Local energies for the three-state quantum Potts model on a pentagon

The bonds ⟨ij⟩ are 1–2, 1–5, 2–3, 3–4, 4–5. Each site has one of three colours. A bond with equal colours has energy J, and each change of one site's colour has amplitude −h. Enclose the lowest eigenvalue E₀ for
  (a) J = 2; h = 1
  (b) J = −1; h = 1

Bounds are rounded outwards (lower ones down, upper ones up). Percentages come from the rounded numbers as printed.

(a) No off-diagonal element is positive, so by Perron–Frobenius some ground state is nonnegative and has every symmetry. Up to the site permutations (1 2 3 4 5) and (1 2)(3 5), and renaming the colours, the amplitudes (with their weights) are ψ₁ on AAAAA (3), ψ₂ on AAAAB (30), ψ₃ on AAABB (30), ψ₄ on AAABC (30), ψ₅ on AABAB (30), ψ₆ on AABAC (30), ψ₇ on AABBC (30), ψ₈ on AABCB (30), ψ₉ on ABABC (30). The weight w counts the configurations that share an amplitude. H is symmetric for the squared norm Σ wψ², and ⟨H⟩ = Σ wψ(Hψ)/Σ wψ². On the amplitudes, H acts as
  (Hψ)₁ = 10ψ₁ − 10ψ₂
  (Hψ)₂ = −ψ₁ + 5ψ₂ − 2ψ₃ − 2ψ₄ − 2ψ₅ − 2ψ₆
  (Hψ)₃ = −2ψ₂ + 4ψ₃ − 2ψ₄ − ψ₅ − 2ψ₇ − ψ₈
  (Hψ)₄ = −2ψ₂ − 2ψ₃ + 4ψ₄ − 2ψ₇ − 2ψ₈ − 2ψ₉
  (Hψ)₅ = −2ψ₂ − ψ₃ − 2ψ₆ − ψ₈ − 2ψ₉
  (Hψ)₆ = −2ψ₂ − 2ψ₅ + 2ψ₆ − 2ψ₇ − 2ψ₈ − 2ψ₉
  (Hψ)₇ = −2ψ₃ − 2ψ₄ − 2ψ₆ + 2ψ₇ − 2ψ₈
  (Hψ)₈ = −ψ₃ − 2ψ₄ − ψ₅ − 2ψ₆ − 2ψ₇ + 2ψ₈ − 2ψ₉
  (Hψ)₉ = −2ψ₄ − 2ψ₅ − 2ψ₆ − 2ψ₈ − 2ψ₉
The row sums are 0, −4, −4, −6, −8, −8, −6, −8, −10, so E₀ ≥ −10 (Gershgorin).

For any positive ψ, the lowest level is a weighted average of the entry-by-entry ratios Hψ/ψ, as the overlap of ψ with that nonnegative ground state shows. So the least ratio is a lower bound (Barta), while ⟨H⟩ is an upper bound. ψ = (2, 3, 3, 3, 4, 4, 3, 4, 5) gives Hψ = (−10, −15, −14, −24, −31, −30, −22, −29, −40), with ratios of about −5, −5, −4.67, −8, −7.75, −7.5, −7.33, −7.25, −8. The least gives E₀ ≥ −8, and ⟨H⟩ = (−60 − 1350 − 1260 − 2160 − 3720 − 3600 − 1980 − 3480 − 6000)/(12 + 270 + 270 + 270 + 480 + 480 + 270 + 480 + 750) = −3935/547 ≤ −7.1937.

ψ = (5, 8, 7, 10, 13, 13, 9, 13, 18) gives Hψ = (−30, −51, −52, −70, −98, −96, −68, −94, −134), with ratios of about −6, −6.375, −7.43, −7, −7.54, −7.38, −7.56, −7.23, −7.44. The least gives E₀ ≥ −68/9 ≥ −7.5556, and ⟨H⟩ = (−450 − 12240 − 10920 − 21000 − 38220 − 37440 − 18360 − 36660 − 72360)/(75 + 1920 + 1470 + 3000 + 5070 + 5070 + 2430 + 5070 + 9720) = −3302/451 ≤ −7.3215.

Hence −7.5556 ≤ E₀ ≤ −7.3215, a gap of 3.2% of the trial energy's depth below the best unsymmetrized configuration (at 0). Numerically (uncertified) E₀ ≈ −7.3294, so the lower bound has 97% of the slack.

(b) Now
  (Hψ)₁ = −5ψ₁ − 10ψ₂
  (Hψ)₂ = −ψ₁ − 4ψ₂ − 2ψ₃ − 2ψ₄ − 2ψ₅ − 2ψ₆
  (Hψ)₃ = −2ψ₂ − 5ψ₃ − 2ψ₄ − ψ₅ − 2ψ₇ − ψ₈
  (Hψ)₄ = −2ψ₂ − 2ψ₃ − 2ψ₄ − 2ψ₇ − 2ψ₈ − 2ψ₉
  (Hψ)₅ = −2ψ₂ − ψ₃ − 3ψ₅ − 2ψ₆ − ψ₈ − 2ψ₉
  (Hψ)₆ = −2ψ₂ − 2ψ₅ − ψ₆ − 2ψ₇ − 2ψ₈ − 2ψ₉
  (Hψ)₇ = −2ψ₃ − 2ψ₄ − 2ψ₆ − 4ψ₇ − 2ψ₈
  (Hψ)₈ = −ψ₃ − 2ψ₄ − ψ₅ − 2ψ₆ − 2ψ₇ − ψ₈ − 2ψ₉
  (Hψ)₉ = −2ψ₄ − 2ψ₅ − 2ψ₆ − 2ψ₈ − 2ψ₉
The row sums are −15, −13, −13, −12, −11, −11, −12, −11, −10, so E₀ ≥ −15.

ψ = (6, 4, 4, 4, 3, 3, 4, 3, 3) gives Hψ = (−70, −50, −50, −44, −36, −37, −44, −38, −32), with ratios of about −11.67, −12.5, −12.5, −11, −12, −12.33, −11, −12.67, −10.67. The least gives E₀ ≥ −38/3 ≥ −12.6667, and ⟨H⟩ = (−1260 − 6000 − 6000 − 5280 − 3240 − 3330 − 5280 − 3420 − 2880)/(108 + 480 + 480 + 480 + 270 + 270 + 480 + 270 + 270) = −6115/518 ≤ −11.8050.

ψ = (20, 14, 14, 12, 10, 10, 12, 10, 9) gives Hψ = (−240, −168, −166, −142, −120, −120, −140, −120, −102), with ratios of about −12, −12, −11.86, −11.83, −12, −12, −11.67, −12, −11.33. The least gives E₀ ≥ −12, and ⟨H⟩ = (−14400 − 70560 − 69720 − 51120 − 36000 − 36000 − 50400 − 36000 − 27540)/(1200 + 5880 + 5880 + 4320 + 3000 + 3000 + 4320 + 3000 + 2430) ≤ −11.8601.

Hence −12 ≤ E₀ ≤ −11.8601, a gap of 2.0% of the trial energy's depth below the best unsymmetrized configuration (at −5). Numerically E₀ ≈ −11.8640, so the lower bound has 97% of the slack.